Which cubic operators a lower bound can do without

Example 1: cyclopropylamine, in the valence orbitals of 6-31G

Cyclopropylamine (C₃H₇N, SMILES NC1CC1, with its heavy atoms numbered from the left). Its nuclei are fixed at these points, in Å:
N −0.103 −0.11 −1.52
C2 0.486 0.006 −0.22
C3 −0.1 −0.739 0.934
C4 −0.169 0.763 0.908
H5 −1.109 −0.217 −1.447
H6 0.087 0.717 −2.077
H7 1.567 0.058 −0.287
H8 0.567 −1.214 1.636
H9 −1.014 −1.289 0.767
H10 0.451 1.32 1.593
H11 −1.132 1.217 0.726
We keep 24 electrons in 23 localized RHF/6-31G valence orbitals, freeze 8 core electrons and leave out everything beyond the span of the intrinsic atomic orbitals (built on a minimal ANO-RCC basis). Filled in Hartree–Fock: 1 = sp(N), 2 = σ(N–C2), 3 = σ(N–H5), 4 = σ(N–H6), 5 = σ(C2–C3), 6 = σ(C2–C4), 7 = σ(C2–H7), 8 = σ(C3–C4), 9 = σ(C3–H8), 10 = σ(C3–H9), 11 = σ(C4–H10), 12 = σ(C4–H11). Empty: 13 = σ*(N–C2), 14 = σ*(N–H5), 15 = σ*(N–H6), 16 = σ*(C2–C3), 17 = σ*(C2–C4), 18 = σ*(C2–H7), 19 = σ*(C3–C4), 20 = σ*(C3–H8), 21 = σ*(C3–H9), 22 = σ*(C4–H10), 23 = σ*(C4–H11).

H is the Hamiltonian in these orbitals, defined by its integrals rounded to doubles, and E₀ is its lowest singlet energy, in this finite basis and not the continuum. Energies are in millihartree, measured from the Hartree–Fock energy, rounded to −172.00082 hartree. Hartree–Fock means the solution that our iterations reach, which need not be the lowest. Bounds are proved, rounding errors included, and other numbers are only computed. The bounds are rounded outwards, and the windows between them come from the printed numbers. A solve can stop short of its optimum, usually by under 0.1 millihartree, so two solves of the same program can differ slightly.

A lower bound L comes from a semidefinite program that writes H − L as a sum of squares, plus terms that vanish at this electron number and spin. The P, Q and G conditions supply the squares O†O in which O is a sum of terms a_p a_q (P), of terms a†_p a†_q (Q), or of terms a†_p a_q and a constant (G). The T2′ condition supplies (C + u)†(C + u) + (C + v)(C + v)†, whose three-body parts cancel. Here C is a sum of cubic terms a†_p a_q a_r, and u and v are sums of single annihilators. We use the doublet part of T2′, in which C has spin ½ and is a sum of terms E_pq a_r, where E_pq = a†_p↑ a_q↑ + a†_p↓ a_q↓. The dual program minimizes the energy over one- and two-electron density matrices that give the vanishing terms a zero mean and no allowed square a negative one. No real state need have these relaxed density matrices. A square's mean is a quadratic form in its coefficients, so each condition says that this form's matrix has no negative eigenvalue. To write it, we normal-order the terms with respect to Hartree–Fock, and count distinct products of spin-orbital operators as orthonormal.

An upper bound comes from a trial state, for which we try two or more choices of orbitals and starting point, suggested by a rough solve with T2′, and keep the most promising. Apart from the bound, we compute the state's second-order perturbation correction, from a random sample of its terms if there are too many to sum.

A selected-CI trial state of about 1 million determinants in localized orbitals gives E₀ ≤ −258.4, and second-order perturbation theory would lower its energy by 1.0. P, Q and G give E₀ ≥ −358.3, so the window between the bounds is 99.9 wide.

The whole T2′ matrix has rows for 23³ = 12167 index triples pqr. It gives E₀ ≥ −261.6, a window of 3.2. We now shrink it. Each round tries removing each of several sets of triples, solves again, and keeps the removal that loses least per triple. We stop after 11 rounds, or sooner if we have lost 40% of the whole matrix's gain or have fewer than four candidates.

We sort the orbitals into classes: b = 3, 4, 7, 9–12 (filled bonds to H); B = 14, 15, 18, 20–23 (empty antibonds to H); f = 1, 2, 5, 6, 8 (other filled); e = 13, 16, 17, 19 (other empty). A pattern such as e†be stands for the terms a†_p a_q a_r with p in e, one of q and r in b and the other in e, and ∗ is any orbital.

Two measures of a set come from the present certificate, before any new solve. Its weight is its share of the squared coefficients of all the cubic terms. Its deletion cost is the mean that the squares would have at the relaxed density matrices, where they now vanish, if we just deleted those terms.

We consider the patterns with at most one ∗. A round's candidates are those that hold between 5% and 60% of the remaining triples, counting as one any that would remove the same triples. We measure them all, or a random 50 if there are more. If there are more than eight, we try the five with the lowest ratio of deletion cost to (triples removed)^1.5, and three others at random.

Round 1, with 12167 triples. We try 8 of the 26 candidates.
set | triples | weight | deletion cost
b†f∗ | 1435 | 11% | 6.8
B†b∗ | 1911 | 12% | 55.2
B†e∗ | 1176 | 9.8% | 6.6
f†b∗ | 1365 | 4.5% | 2.2
f†B∗ | 1365 | 3.5% | 12.8
e†B∗ | 1092 | 3.1% | 1.9
∗†bB | 2254 | 20% | 11.2
∗†Bf | 1610 | 12% | 8.0
Losses (here and below, from the unrounded bounds), smallest first: e†B∗ 0.66, f†b∗ 0.76, b†f∗ 0.96, B†e∗ 0.97, ∗†Bf 1.8, B†b∗ 3.4, f†B∗ 3.5, ∗†bB 3.5.
We remove f†b∗, which leaves E₀ ≥ −262.4, a window of 4.0.

Round 2, with 10802 triples. We try 8 of the 26 candidates.
set | triples | weight | deletion cost
b†f∗ | 1435 | 11% | 7.2
B†b∗ | 1911 | 12% | 51.2
B†e∗ | 1176 | 12% | 8.5
f†e∗ | 560 | 7.5% | 47.4
e†B∗ | 1092 | 3.8% | 2.3
∗†bB | 1764 | 20% | 12.1
∗†bf | 1260 | 9.0% | 22.9
∗†Bf | 1610 | 12% | 8.5
Losses, smallest first: e†B∗ 0.91, B†e∗ 1.6, b†f∗ 2.5, ∗†Bf 3.1, ∗†bB 3.8, ∗†bf 4.0, B†b∗ 4.4, f†e∗ 6.0.
We remove e†B∗, which leaves E₀ ≥ −263.3, a window of 4.9.

Round 3, with 9710 triples. We try 8 of the 28 candidates.
set | triples | weight | deletion cost
b†Bf | 490 | 1.2% | 0.41
b†f∗ | 1435 | 13% | 8.0
B†bf | 490 | 0.2% | 8.4
B†e∗ | 1176 | 13% | 8.8
f†B∗ | 875 | 1.4% | 11.7
f†e∗ | 560 | 6.9% | 43.3
∗†Bf | 1330 | 12% | 7.7
∗†fe | 920 | 11% | 6.6
Losses, smallest first: b†Bf 0.73, B†bf 2.1, ∗†Bf 2.8, b†f∗ 3.1, B†e∗ 3.2, ∗†fe 6.0, f†B∗ 6.1, f†e∗ 7.7.
We remove b†Bf, which leaves E₀ ≥ −264.0, a window of 5.6.

Round 4, with 9220 triples. We try 8 of the 27 candidates.
set | triples | weight | deletion cost
b†b∗ | 1911 | 35% | 23.5
b†f∗ | 945 | 12% | 7.4
B†bf | 490 | 0.2% | 8.6
B†f∗ | 1435 | 11% | 17.7
B†e∗ | 1176 | 13% | 8.7
∗†be | 1008 | 12% | 8.1
∗†Bf | 840 | 11% | 7.2
∗†fe | 920 | 11% | 6.9
Losses, smallest first: ∗†Bf 2.0, b†f∗ 2.3, B†bf 2.7, ∗†be 2.7, B†e∗ 3.2, B†f∗ 4.8, b†b∗ 5.8, ∗†fe 6.0.
We remove ∗†Bf, which leaves E₀ ≥ −266.0, a window of 7.6.

Round 5, with 8380 triples. We try 8 of the 25 candidates.
set | triples | weight | deletion cost
b†bB | 686 | 9.3% | 6.2
b†bf | 490 | 1.0% | 0.40
b†b∗ | 1911 | 33% | 23.3
b†f∗ | 945 | 3.3% | 1.4
B†f∗ | 945 | 1.0% | 9.9
B†e∗ | 1176 | 22% | 17.3
∗†bB | 1372 | 20% | 13.7
∗†be | 1008 | 20% | 15.4
Losses, smallest first: b†bf 0.65, b†bB 1.3, b†f∗ 2.3, ∗†be 3.1, B†e∗ 4.0, B†f∗ 4.3, ∗†bB 5.1, b†b∗ 6.2.
We remove b†bf, which leaves E₀ ≥ −266.7, a window of 8.3.

Round 6, with 7890 triples. We try 8 of the 24 candidates.
set | triples | weight | deletion cost
b†bB | 686 | 9.8% | 6.4
b†f∗ | 455 | 3.0% | 0.87
B†bB | 686 | 9.9% | 7.3
B†f∗ | 945 | 1.1% | 9.6
f†e∗ | 560 | 14% | 50.5
∗†bB | 1372 | 20% | 14.0
∗†Be | 1064 | 21% | 36.6
∗†fe | 920 | 17% | 10.1
Losses, smallest first: B†bB 1.5, b†f∗ 1.6, b†bB 2.0, B†f∗ 4.6, ∗†bB 5.7, ∗†fe 6.8, f†e∗ 9.6, ∗†Be 10.3.
We remove B†bB, which leaves E₀ ≥ −268.1, a window of 9.7.

Round 7, with 7204 triples. We try 8 of the 27 candidates.
set | triples | weight | deletion cost
b†be | 392 | 20% | 17.9
b†B∗ | 1421 | 21% | 76.6
b†f∗ | 455 | 3.6% | 1.1
B†bf | 490 | 0.2% | 8.2
B†be | 392 | 0.5% | 0.42
B†f∗ | 945 | 1.2% | 10.4
B†e∗ | 1176 | 23% | 20.9
∗†fe | 920 | 16% | 10.6
Losses, smallest first: B†be 0.72, b†f∗ 1.6, b†be 1.9, B†bf 3.8, B†e∗ 4.3, B†f∗ 5.8, ∗†fe 6.9, b†B∗ 12.8.
We remove B†be, which leaves E₀ ≥ −268.9, a window of 10.5.

Round 8, with 6812 triples. We try 8 of the 30 candidates.
set | triples | weight | deletion cost
b†bb | 343 | 0.3% | 0.22
b†f∗ | 455 | 3.6% | 1.3
B†bb | 343 | 0.4% | 20.1
B†f∗ | 945 | 1.1% | 10.7
e†b∗ | 700 | 1.0% | 10.9
∗†ff | 575 | 2.9% | 28.0
∗†fe | 920 | 15% | 10.6
∗†ee | 368 | 5.2% | 36.1
Losses, smallest first: b†bb 0.33, b†f∗ 1.7, B†bb 2.9, ∗†ff 4.9, B†f∗ 5.7, e†b∗ 5.7, ∗†ee 6.6, ∗†fe 7.0.
We remove b†bb, which leaves E₀ ≥ −269.2, a window of 10.8.

Round 9, with 6469 triples. We try 8 of the 30 candidates.
set | triples | weight | deletion cost
b†f∗ | 455 | 3.6% | 1.4
B†f∗ | 945 | 1.1% | 10.8
e†b∗ | 700 | 1.1% | 11.0
e†f∗ | 540 | 2.6% | 35.0
e†e∗ | 448 | 6.3% | 6.3
∗†be | 616 | 20% | 18.6
∗†BB | 931 | 13% | 58.3
∗†fe | 920 | 15% | 10.6
Losses, smallest first: b†f∗ 1.7, ∗†be 3.7, e†e∗ 4.3, B†f∗ 5.9, e†b∗ 6.5, e†f∗ 6.6, ∗†fe 6.9, ∗†BB 11.7.
We remove b†f∗, which leaves E₀ ≥ −270.9, a window of 12.5.

Round 10, with 6014 triples. We try 8 of the 29 candidates.
set | triples | weight | deletion cost
b†be | 392 | 18% | 15.3
B†bf | 490 | 0.2% | 7.9
B†b∗ | 833 | 0.7% | 28.5
B†f∗ | 945 | 1.0% | 10.3
f†B∗ | 525 | 0.3% | 12.7
e†b∗ | 700 | 1.2% | 11.1
e†e∗ | 448 | 6.8% | 6.0
∗†fe | 640 | 14% | 9.7
Losses, smallest first: b†be 1.5, B†bf 3.9, e†e∗ 4.7, ∗†fe 5.6, B†f∗ 5.7, B†b∗ 6.1, e†b∗ 7.0, f†B∗ 10.3.
We remove b†be, which leaves E₀ ≥ −272.4, a window of 14.0.

Round 11, with 5622 triples. We try 8 of the 26 candidates.
set | triples | weight | deletion cost
B†BB | 343 | 28% | 8.2
B†Be | 392 | 2.4% | 0.53
B†B∗ | 735 | 30% | 8.7
B†f∗ | 945 | 1.9% | 9.9
B†e∗ | 784 | 5.1% | 1.4
f†e∗ | 560 | 9.6% | 37.7
∗†BB | 931 | 30% | 59.0
∗†fe | 640 | 14% | 7.0
Losses, smallest first: B†Be 1.4, B†BB 2.8, B†e∗ 3.1, B†B∗ 3.9, B†f∗ 5.6, ∗†fe 5.8, ∗†BB 13.6, f†e∗ 14.0.
We remove B†Be, which leaves E₀ ≥ −273.8, a window of 15.4.

Of the 96.7 that the whole matrix gains over P, Q and G, 76% of the triples keep 98%, 46% of the triples keep 89% and 43% of the triples keep 87%.

Example 2: triazene with its N1–N2–N3–H6 dihedral at 20°, in the valence orbitals of 6-31G

The definitions and methods carry over from above, with every symbol now referring to this example.

Triazene (H₃N₃, SMILES NN=N, with its heavy atoms numbered from the left), turned about its N2–N3 bond so that the dihedral N1–N2–N3–H6 is 20° (from 0°). Its nuclei are fixed at these points, in Å:
N1 0.008 0.146 −1.036
N2 −0.023 −0.496 0.113
N3 0.039 0.084 1.181
H4 0.085 1.163 −1.087
H5 −0.047 −0.394 −1.881
H6 −0.206 1.097 1.164
We keep 18 electrons in 15 localized RHF/6-31G valence orbitals, freeze 6 core electrons and leave out everything beyond the span of the intrinsic atomic orbitals (built on a minimal ANO-RCC basis). Filled in Hartree–Fock: 1 = p(N1), 2 = σ(N1–N2), 3 = σ(N1–H4), 4 = σ(N1–H5), 5 = sp(N2), 6 = σ(N2–N3), 7 = π(N2–N3), 8 = sp(N3), 9 = σ(N3–H6). Empty: 10 = σ*(N1–N2), 11 = σ*(N1–H4), 12 = σ*(N1–H5), 13 = σ*(N2–N3), 14 = π*(N2–N3), 15 = σ*(N3–H6).

Energies are in millihartree, measured from the Hartree–Fock energy, rounded to −164.90402 hartree.

A selected-CI trial state of about 1.6 million determinants in localized orbitals gives E₀ ≤ −201.0, and second-order perturbation theory would lower its energy by less than 0.01. P, Q and G give E₀ ≥ −254.3, so the window between the bounds is 53.3 wide.

The whole T2′ matrix has rows for 15³ = 3375 index triples pqr. It gives E₀ ≥ −203.0, a window of 2.0. We now shrink it.

The sets are built from these groups of orbitals. A group's change in occupation is the sum of |occupation − Hartree–Fock occupation| over its orbitals.
group | orbitals | change in occupation in the trial state
p(N1) | 1 | 0.021
σ(N1–N2) | 2, 10 | 0.057
N–H bonds | 3, 4, 9, 11, 12, 15 | 0.143
sp(N2) | 5 | 0.015
σ(N2–N3) | 6, 13 | 0.047
π(N2–N3) | 7, 14 | 0.168
sp(N3) | 8 | 0.012

We consider the sets of triples with at least k indices in a union of up to k groups, for k = 1, 2 or 3.

Round 1, with 3375 triples. We try 8 of the 48 candidates.
set | triples | weight | deletion cost
(a) at least one index in p(N1) | 631 | 18% | 14.2
(b) at least one index in sp(N2) | 631 | 12% | 12.0
(c) at least one index in σ(N2–N3) | 1178 | 23% | 41.2
(d) at least one index in sp(N3) | 631 | 13% | 10.6
(e) at least two indices in N–H bonds ∪ σ(N2–N3) | 1856 | 61% | 81.8
(f) all three indices in N–H bonds ∪ sp(N2) ∪ σ(N2–N3) | 729 | 27% | 65.3
(g) all three indices in N–H bonds ∪ sp(N2) ∪ π(N2–N3) | 729 | 35% | 75.2
(h) all three indices in N–H bonds ∪ π(N2–N3) ∪ sp(N3) | 729 | 37% | 75.0
Losses (here and below, from the unrounded bounds), smallest first: (a) 7.9, (d) 8.5, (b) 10.1, (h) 15.4, (g) 15.6, (f) 16.0, (c) 23.0, (e) 34.6.
We remove (a), which leaves E₀ ≥ −210.8, a window of 9.8.

Round 2, with 2744 triples. We try 8 of the 38 candidates.
set | triples | weight | deletion cost
(a) at least one index in σ(N1–N2) | 1016 | 35% | 31.8
(b) all three indices in N–H bonds | 216 | 17% | 38.2
(c) at least one index in sp(N2) | 547 | 11% | 11.2
(d) at least one index in sp(N3) | 547 | 13% | 10.3
(e) all three indices in N–H bonds ∪ sp(N2) | 343 | 20% | 40.0
(f) at least two indices in N–H bonds ∪ sp(N2) | 1372 | 46% | 53.6
(g) at least two indices in N–H bonds ∪ sp(N3) | 1372 | 47% | 53.8
(h) all three indices in σ(N1–N2) ∪ N–H bonds ∪ π(N2–N3) | 1000 | 60% | 83.8
Losses, smallest first: (b) 8.8, (e) 10.2, (d) 10.6, (c) 12.3, (h) 25.1, (a) 26.8, (f) 27.5, (g) 27.6.
We remove (d), which leaves E₀ ≥ −221.4, a window of 20.4.

Round 3, with 2197 triples. We try 8 of the 30 candidates.
set | triples | weight | deletion cost
(a) at least two indices in σ(N1–N2) | 140 | 19% | 14.4
(b) at least one index in σ(N1–N2) | 866 | 37% | 25.4
(c) at least one index in sp(N2) | 469 | 15% | 8.4
(d) at least one index in σ(N2–N3) | 866 | 28% | 27.9
(e) at least one index in π(N2–N3) | 866 | 23% | 25.3
(f) all three indices in N–H bonds ∪ sp(N2) | 343 | 28% | 34.1
(g) at least two indices in N–H bonds ∪ sp(N2) | 1225 | 53% | 43.2
(h) all three indices in N–H bonds ∪ sp(N2) ∪ π(N2–N3) | 729 | 41% | 46.9
Losses, smallest first: (a) 7.8, (c) 10.3, (f) 10.3, (e) 11.5, (h) 15.1, (d) 17.0, (b) 22.5, (g) 23.8.
We remove (e), which leaves E₀ ≥ −232.9, a window of 31.9.

Of the 51.3 that the whole matrix gains over P, Q and G, 39% of the triples keep 42%.

Example 3: vinyllithium with its C3–H6 bond stretched to 2.10 Å, in the valence orbitals of 6-31G

The definitions and methods carry over from above, with every symbol now referring to this example.

Vinyllithium (C₂H₃Li, SMILES [Li]C=C, with its heavy atoms numbered from the left), with its C3–H6 bond stretched from 1.09 to 2.10 Å. Its nuclei are fixed at these points, in Å:
Li −0.577 −1.834 0
C2 0.543 −0.321 0
C3 −0.324 0.691 0
H4 1.58 0.028 0
H5 −1.407 0.541 0
H6 0.241 2.714 0
We keep 12 electrons in 15 localized RHF/6-31G valence orbitals, freeze 6 core electrons and leave out everything beyond the span of the intrinsic atomic orbitals (built on a minimal ANO-RCC basis, with the valence p shell on Li). Filled in Hartree–Fock: 1 = σ(Li–C2), 2 = σ(C2–C3), 3 = πz(C2–C3), 4 = σ(C2–H4), 5 = σ(C3–H5), 6 = σ(C3–H6). Empty: 7 = sp(Li), 8 = pz(Li), 9 = p(Li), 10 = σ*(Li–C2), 11 = σ*(C2–C3), 12 = πz*(C2–C3), 13 = σ*(C2–H4), 14 = σ*(C3–H5), 15 = σ*(C3–H6).

Energies are in millihartree, measured from the Hartree–Fock energy, rounded to −84.67672 hartree.

A selected-CI trial state of about 1.7 million determinants in localized orbitals gives E₀ ≤ −185.8, and second-order perturbation theory would lower its energy by less than 0.01. P, Q and G give E₀ ≥ −241.8, so the window between the bounds is 56.0 wide.

The whole T2′ matrix has rows for 15³ = 3375 index triples pqr. It gives E₀ ≥ −187.9, a window of 2.1. We now shrink it.

We sort the orbitals into classes: c = 3, 6, 12, 15 (most correlated, with an occupation in the trial state more than 0.06 from Hartree–Fock's); f = 1, 2, 4, 5 (other filled); e = 7–11, 13, 14 (other empty). A pattern such as e†ce stands for the terms a†_p a_q a_r with p in e, one of q and r in c and the other in e, and ∗ is any orbital.

We consider the patterns with at most one ∗.

Round 1, with 3375 triples. We try 8 of the 25 candidates.
set | triples | weight | deletion cost
c†fe | 224 | 3.0% | 0.59
f†ee | 196 | 0.9% | 14.1
e†cf | 224 | 1.3% | 6.7
e†ce | 392 | 14% | 2.7
e†ee | 343 | 9.1% | 1.4
e†e∗ | 1127 | 41% | 8.7
∗†ff | 240 | 8.5% | 30.1
∗†fe | 840 | 28% | 7.2
Losses (here and below, from the unrounded bounds), smallest first: c†fe 0.38, e†ee 0.39, e†ce 1.2, f†ee 1.6, e†cf 2.4, ∗†fe 3.7, e†e∗ 4.0, ∗†ff 4.2.
We remove e†ee, which leaves E₀ ≥ −188.3, a window of 2.5.

Round 2, with 3032 triples. We try 8 of the 24 candidates.
set | triples | weight | deletion cost
c†fe | 224 | 2.7% | 0.46
c†ee | 196 | 0.3% | 1.1
c†e∗ | 644 | 8.4% | 11.8
f†fe | 224 | 3.8% | 0.87
f†f∗ | 416 | 24% | 6.7
e†ce | 392 | 16% | 3.0
e†f∗ | 728 | 29% | 35.3
∗†fe | 840 | 32% | 7.7
Losses, smallest first: c†fe 0.36, f†fe 0.58, c†ee 0.65, e†ce 1.4, f†f∗ 4.0, c†e∗ 4.3, ∗†fe 4.8, e†f∗ 8.9.
We remove c†fe, which leaves E₀ ≥ −188.7, a window of 2.9.

Round 3, with 2808 triples. We try 8 of the 23 candidates.
set | triples | weight | deletion cost
c†f∗ | 192 | 5.7% | 17.6
c†ee | 196 | 0.2% | 1.1
f†c∗ | 416 | 17% | 12.5
f†fe | 224 | 3.6% | 0.91
e†ce | 392 | 18% | 3.7
e†e∗ | 784 | 43% | 9.8
∗†fe | 616 | 28% | 7.0
∗†ee | 392 | 0.9% | 11.9
Losses, smallest first: f†fe 0.65, c†ee 0.74, e†ce 1.8, ∗†ee 2.3, ∗†fe 4.4, e†e∗ 4.5, f†c∗ 5.5, c†f∗ 5.9.
We remove f†fe, which leaves E₀ ≥ −189.3, a window of 3.5.

Round 4, with 2584 triples. We try 8 of the 21 candidates.
set | triples | weight | deletion cost
c†ce | 224 | 3.7% | 9.4
c†ee | 196 | 0.2% | 1.1
c†e∗ | 420 | 3.9% | 10.2
f†ce | 224 | 0.7% | 5.5
e†ce | 392 | 17% | 4.1
e†c∗ | 728 | 21% | 13.5
e†e∗ | 784 | 48% | 13.2
∗†ce | 840 | 22% | 18.8
Losses, smallest first: c†ee 0.70, e†ce 2.0, f†ce 2.5, c†ce 3.4, c†e∗ 4.0, e†e∗ 6.3, e†c∗ 8.6, ∗†ce 9.9.
We remove c†ee, which leaves E₀ ≥ −190.0, a window of 4.2.

Round 5, with 2388 triples. We try 8 of the 20 candidates.
set | triples | weight | deletion cost
c†c∗ | 416 | 18% | 72.9
f†cf | 128 | 11% | 3.8
f†e∗ | 420 | 1.0% | 10.5
e†ce | 392 | 18% | 4.1
e†c∗ | 728 | 22% | 14.8
e†e∗ | 784 | 49% | 14.4
∗†ce | 840 | 22% | 17.2
∗†ff | 240 | 13% | 35.1
Losses, smallest first: f†cf 2.0, e†ce 2.1, f†e∗ 4.0, e†e∗ 6.9, ∗†ce 9.9, ∗†ff 10.0, e†c∗ 10.7, c†c∗ 19.7.
We remove e†ce, which leaves E₀ ≥ −192.2, a window of 6.4.

Round 6, with 1996 triples. We try 8 of the 20 candidates.
set | triples | weight | deletion cost
c†c∗ | 416 | 27% | 63.5
f†cf | 128 | 7.2% | 1.7
f†ce | 224 | 0.7% | 4.1
f†c∗ | 416 | 12% | 8.1
f†f∗ | 192 | 21% | 5.1
f†e∗ | 420 | 1.1% | 10.4
e†fe | 392 | 39% | 10.5
∗†ce | 448 | 5.6% | 12.4
Losses, smallest first: f†cf 2.1, f†ce 2.8, f†e∗ 4.5, f†f∗ 4.6, e†fe 4.8, f†c∗ 6.9, ∗†ce 7.7, c†c∗ 21.8.
We remove f†e∗, which leaves E₀ ≥ −196.7, a window of 10.9.

Round 7, with 1576 triples. We try 8 of the 16 candidates.
set | triples | weight | deletion cost
c†f∗ | 192 | 8.3% | 22.2
f†cf | 128 | 7.1% | 2.0
f†c∗ | 192 | 9.1% | 3.7
f†f∗ | 192 | 20% | 5.6
e†cc | 112 | 2.6% | 2.4
e†c∗ | 336 | 4.9% | 11.6
e†ff | 112 | 1.9% | 29.9
e†fe | 392 | 41% | 13.3
Losses, smallest first: f†cf 2.4, e†cc 3.6, f†c∗ 4.3, f†f∗ 5.2, e†fe 6.5, e†c∗ 11.8, e†ff 14.2, c†f∗ 14.3.
We remove e†fe, which leaves E₀ ≥ −203.2, a window of 17.4.

Round 8, with 1184 triples. We try 8 of the 19 candidates.
set | triples | weight | deletion cost
f†cf | 128 | 8.8% | 1.6
f†c∗ | 192 | 12% | 2.9
e†cc | 112 | 3.6% | 2.4
e†cf | 224 | 2.1% | 8.1
e†c∗ | 336 | 5.7% | 10.6
e†f∗ | 336 | 5.4% | 38.8
∗†cf | 480 | 27% | 25.5
∗†ff | 240 | 31% | 42.4
Losses, smallest first: f†cf 2.1, f†c∗ 3.6, e†cc 3.7, e†cf 10.7, e†c∗ 13.3, e†f∗ 23.3, ∗†ff 23.7, ∗†cf 24.2.
We remove f†cf, which leaves E₀ ≥ −205.3, a window of 19.5.

Round 9, with 1056 triples. We try 8 of the 16 candidates.
set | triples | weight | deletion cost
c†cf | 128 | 17% | 16.1
c†ce | 224 | 15% | 8.2
f†cc | 64 | 4.5% | 1.4
e†cc | 112 | 4.4% | 2.3
e†cf | 224 | 2.0% | 7.9
e†c∗ | 336 | 6.4% | 10.2
∗†cc | 240 | 32% | 51.1
∗†ff | 240 | 34% | 42.3
Losses, smallest first: f†cc 1.4, e†cc 3.5, c†ce 5.9, e†cf 10.7, e†c∗ 13.1, c†cf 14.9, ∗†cc 16.1, ∗†ff 25.9.
We remove f†cc, which leaves E₀ ≥ −206.7, a window of 20.9.

Round 10, with 992 triples. We try 8 of the 15 candidates.
set | triples | weight | deletion cost
c†ce | 224 | 14% | 8.0
c†c∗ | 416 | 57% | 64.4
c†f∗ | 192 | 19% | 23.1
e†cc | 112 | 4.8% | 2.3
e†cf | 224 | 2.1% | 7.4
e†c∗ | 336 | 6.9% | 9.7
∗†cc | 176 | 30% | 48.2
∗†cf | 352 | 19% | 23.4
Losses, smallest first: e†cc 4.0, c†ce 5.5, e†cf 10.5, e†c∗ 13.4, ∗†cc 14.7, c†f∗ 20.8, ∗†cf 22.6, c†c∗ 29.0.
We remove c†ce, which leaves E₀ ≥ −212.2, a window of 26.4.

Of the 53.9 that the whole matrix gains over P, Q and G, 77% of the triples keep 97%, 59% of the triples keep 92% and 23% of the triples keep 55%.

Example 4: sulfuric acid with its S–O5–H7 angle at 180°, in the valence orbitals of 6-31G

The definitions and methods carry over from above, with every symbol now referring to this example.

Sulfuric acid (H₂O₄S, SMILES OS(=O)(=O)O, with its heavy atoms numbered from the left), with its S–O5–H7 angle set to 180°. Its nuclei are fixed at these points, in Å:
O1 −0.323 0.911 −1.144
S 0.026 −0.156 −0.024
O3 1.402 −0.468 −0.141
O4 −0.971 −1.162 −0.038
O5 −0.183 0.712 1.285
H6 0.501 1.327 −1.39
H7 −0.309 1.235 2.075
We keep 32 electrons in 22 localized RHF/6-31G valence orbitals, freeze 18 core electrons and leave out everything beyond the span of the intrinsic atomic orbitals (built on a minimal ANO-RCC basis). Filled in Hartree–Fock: 1 = sp(O1), 2 = p(O1), 3 = σ(O1–S), 4 = σ(O1–H6), 5 = σ(S–O3), 6 = σ(S–O4), 7 = σ(S–O5–H7), 8 = s(O3), 9 = p(O3), 10 = p′(O3), 11 = s(O4), 12 = p(O4), 13 = p′(O4), 14 = p(O5), 15 = p′(O5), 16 = σ(O5–H7). Empty: 17 = σ*(O1–S), 18 = σ*(O1–H6), 19 = σ*(S–O3), 20 = σ*(S–O4), 21 = σ*(S–O5), 22 = σ*(O5–H7).

Energies are in millihartree, measured from the Hartree–Fock energy, rounded to −697.55880 hartree.

A selected-CI trial state of about 1 million determinants in localized orbitals gives E₀ ≤ −187.8, and second-order perturbation theory would lower its energy by 0.64. P, Q and G give E₀ ≥ −230.9, so the window between the bounds is 43.1 wide.

The whole T2′ matrix has rows for 22³ = 10648 index triples pqr. It gives E₀ ≥ −190.6, a window of 2.8. We now shrink it.

The sets are built from these groups of orbitals. A group's change in occupation is the sum of |occupation − Hartree–Fock occupation| over its orbitals.
group | orbitals | change in occupation in the trial state
filled(O1) | 1, 2 | 0.012
σ(O1–S) | 3, 17 | 0.073
O–H bonds | 4, 16, 18, 22 | 0.067
σ(S–O3) | 5, 19 | 0.058
σ(S–O4) | 6, 20 | 0.058
σ(S–O5–H7) | 7 | 0.021
filled(O3) | 8–10 | 0.040
filled(O4) | 11–13 | 0.043
filled(O5) | 14, 15 | 0.011
σ(S–O5) | 21 | 0.050

We consider the sets of triples with at least k indices in a union of up to k groups, for k = 1, 2 or 3.

Round 1, with 10648 triples. We try 8 of the 68 candidates.
set | triples | weight | deletion cost
(a) at least one index in O–H bonds | 4816 | 37% | 48.9
(b) at least one index in filled(O3) | 3789 | 19% | 30.3
(c) at least one index in filled(O4) | 3789 | 20% | 31.9
(d) at least one index in filled(O5) | 2648 | 16% | 10.5
(e) at least two indices in filled(O1) ∪ filled(O3) | 1400 | 19% | 13.8
(f) at least two indices in filled(O1) ∪ filled(O5) | 928 | 17% | 5.7
(g) at least two indices in σ(S–O5–H7) ∪ filled(O5) | 540 | 14% | 12.2
(h) all three indices in O–H bonds ∪ σ(S–O4) ∪ filled(O4) | 729 | 16% | 34.2
Losses (here and below, from the unrounded bounds), smallest first: (g) 1.6, (f) 2.4, (e) 3.3, (h) 5.3, (d) 7.5, (b) 14.1, (c) 14.4, (a) 20.6.
We remove (e), which leaves E₀ ≥ −193.9, a window of 6.1.

Round 2, with 9248 triples. We try 8 of the 69 candidates.
set | triples | weight | deletion cost
(a) at least one index in filled(O1) | 1734 | 5.9% | 7.9
(b) at least one index in O–H bonds | 4516 | 37% | 45.5
(c) at least one index in filled(O3) | 2601 | 10% | 20.3
(d) at least one index in filled(O4) | 3564 | 25% | 31.3
(e) at least one index in filled(O5) | 2498 | 21% | 10.2
(f) at least two indices in σ(O1–S) ∪ filled(O3) | 788 | 6.6% | 22.9
(g) at least two indices in σ(S–O3) ∪ filled(O5) | 928 | 19% | 19.7
(h) all three indices in σ(O1–S) ∪ O–H bonds ∪ σ(S–O4) | 512 | 15% | 39.2
Losses, smallest first: (a) 7.2, (h) 8.0, (g) 8.9, (e) 9.2, (f) 9.6, (c) 12.4, (d) 15.3, (b) 21.8.
We remove (e), which leaves E₀ ≥ −203.1, a window of 15.3.

Round 3, with 6750 triples. We try 8 of the 72 candidates.
set | triples | weight | deletion cost
(a) at least one index in filled(O1) | 1350 | 8.7% | 7.1
(b) at least one index in O–H bonds | 3604 | 39% | 31.4
(c) at least one index in filled(O3) | 2025 | 15% | 18.0
(d) at least one index in filled(O4) | 2862 | 32% | 25.0
(e) at least two indices in O–H bonds ∪ σ(S–O5–H7) | 1250 | 30% | 23.9
(f) at least two indices in filled(O3) ∪ filled(O4) | 1134 | 22% | 9.7
(g) all three indices in filled(O1) ∪ O–H bonds ∪ filled(O4) | 637 | 14% | 14.3
(h) all three indices in O–H bonds ∪ σ(S–O3) ∪ σ(S–O5–H7) | 343 | 13% | 21.5
Losses, smallest first: (g) 2.9, (f) 3.7, (h) 5.3, (a) 6.4, (e) 10.1, (c) 10.5, (d) 12.9, (b) 16.8.
We remove (f), which leaves E₀ ≥ −206.8, a window of 19.0.

Of the 40.3 that the whole matrix gains over P, Q and G, 87% of the triples keep 92% and 53% of the triples keep 60%.